A ground-state bootstrap for a spin-½ chain of period two with YZY, XXZ, ZXX and Z terms

Each cell n ∈ ℤ has two spins ½, with Pauli matrices (Xₙ, Yₙ, Zₙ) and (X′ₙ, Y′ₙ, Z′ₙ), and

H = Σₙ [Y′ₙZₙ₊₁Y′ₙ₊₁ − 0.5 (XₙX′ₙZₙ₊₁ + ZₙX′ₙXₙ₊₁) + 0.5 Z′ₙ].

Without a trial state, bound ⟨Y′ₙZₙ₊₁Y′ₙ₊₁⟩ and the energy per cell, e, in every translation-invariant ground state.

Bounds are rounded outwards (lower ones down, upper ones up). Widths and percentages come from the printed bounds.

A ground state is stationary and no local operator A can lower its energy, so ⟨[H, A]⟩ = 0 and ⟨A†[H, A]⟩ ≥ 0. For example,

[H, Xₙ] = 2i(−0.5Xₙ₋₁X′ₙ₋₁Yₙ + Y′ₙ₋₁YₙY′ₙ − 0.5YₙX′ₙXₙ₊₁),
[H, Zₙ] = 2i(0.5Zₙ₋₁X′ₙ₋₁Yₙ + 0.5YₙX′ₙZₙ₊₁),
[H, X′ₙ] = 2i(0.5Y′ₙ − Y′ₙ₋₁ZₙZ′ₙ − Z′ₙZₙ₊₁Y′ₙ₊₁),
[H, Z′ₙ] = 2i(Y′ₙ₋₁ZₙX′ₙ + 0.5XₙY′ₙZₙ₊₁ + 0.5ZₙY′ₙXₙ₊₁ + X′ₙZₙ₊₁Y′ₙ₊₁).

A semidefinite program over locally translation-invariant density matrices on five spins (ordered 1, 1′, 2, …) gives only ⟨Y′ₙZₙ₊₁Y′ₙ₊₁⟩ ≥ −1. Each line adds one equation, or the real part of one inequality, rescaled and with its strings translated to the origin. It was picked for its gain and brevity, from up to 12 violated ones tried at that step. Its value at the previous optimum and the program's new bound follow. Any last steps that gained almost nothing are left out.
- A = X′₁ − 3iY′₁: ⟨10Z′₁ − 9X₁X′₁Z₂ − 9Z₁X′₁X₂ + 4Y′₁Z₂Y′₂⟩ ≤ −6 (was −4.00), and now ⟨Y′ₙZₙ₊₁Y′ₙ₊₁⟩ ≥ −0.996.

Starting afresh from ⟨Y′ₙZₙ₊₁Y′ₙ₊₁⟩ ≤ 1:
- A = 2X′₁ − iY′₁: ⟨5Z′₁ − X₁X′₁Z₂ − Z₁X′₁X₂ + 16Y′₁Z₂Y′₂⟩ ≤ −4 (was 16.00), and now ⟨Y′ₙZₙ₊₁Y′ₙ₊₁⟩ ≤ 0.086.
- A = X₁Y′₁Z₂: ⟨Z′₁ + X₁X′₁Z₂ + Y₁Z′₁Y₂ − 2Y′₁Y₂Z₃ + X₁X′₁Y₂Y′₂Z₃ − X₁Y′₁Y₂X′₂Z₃⟩ = 0 (was −0.52), and now ⟨Y′ₙZₙ₊₁Y′ₙ₊₁⟩ ≤ 0.082.

Starting afresh from e ≤ 1.501:
- A = X′₁Y₂ − 3iY′₁Y₂: ⟨10Z′₁ − 11X₁X′₁Z₂ − 11Z₁X′₁X₂ + 20Y′₁Z₂Y′₂ − 6Z′₁X₂X′₂Z₃ − 6Z′₁Z₂X′₂X₃⟩ ≤ −6 (was 39.33), and now e ≤ 0.183.
- A = X′₁ − 2iY′₁: ⟨5Z′₁ − 4X₁X′₁Z₂ − 4Z₁X′₁X₂ + 4Y′₁Z₂Y′₂⟩ ≤ −4 (was −0.39), and now e ≤ −0.192.
- A = X′₁ − iY′₁: ⟨2Z′₁ − X₁X′₁Z₂ − Z₁X′₁X₂ + 4Y′₁Z₂Y′₂⟩ ≤ −2 (was 0.38), and now e ≤ −0.420.

The state may be averaged over complex conjugation and over the Pauli strings that commute with H, which settles many equations. With the remaining ones that fit the window (for single strings A within it), and the inequalities of all A on k adjacent spins, the bounds are as follows. Widths are those of e, relative to the estimate |e| ≈ 1.4137 from the trial state below.

spins | k | equations | ⟨Y′ₙZₙ₊₁Y′ₙ₊₁⟩ | e | width / |e| | time
4 | 1 | 0 | −1 to 0.084 | −1.694 to −0.499 | 85% | 0.08 s
5 | 2 | 2 | −0.994 to 0.080 | −1.491 to −0.499 | 70% | 0.2 s
6 | 3 | 14 | −0.868 to −0.517 | −1.483 to −1.138 | 24% | 1 s
7 | 3 | 48 | −0.860 to −0.545 | −1.439 to −1.153 | 20% | 18 s

A matrix-product state of bond dimension 32 has ⟨Y′ₙZₙ₊₁Y′ₙ₊₁⟩ = −0.7499 and proves e ≤ −1.4137. On six spins:

conditions | ⟨Y′ₙZₙ₊₁Y′ₙ₊₁⟩
equations only | −0.964 to 0.964
equations, k = 1 | −0.957 to 0.022
equations, k = 2 | −0.957 to 0.022
equations, k = 3 | −0.868 to −0.517
e ≤ −1.4137 only | −0.878 to −0.523
equations, k = 3, e ≤ −1.4137 | −0.783 to −0.629

On six spins positivity alone gives e ≥ −1.483, and commutators add nothing to these digits. Without a trial state, the best bounds are −0.860 ≤ ⟨Y′ₙZₙ₊₁Y′ₙ₊₁⟩ ≤ −0.545 and −1.439 ≤ e ≤ −1.153. They come from the first table's row for seven spins. The programs' certificates are not printed.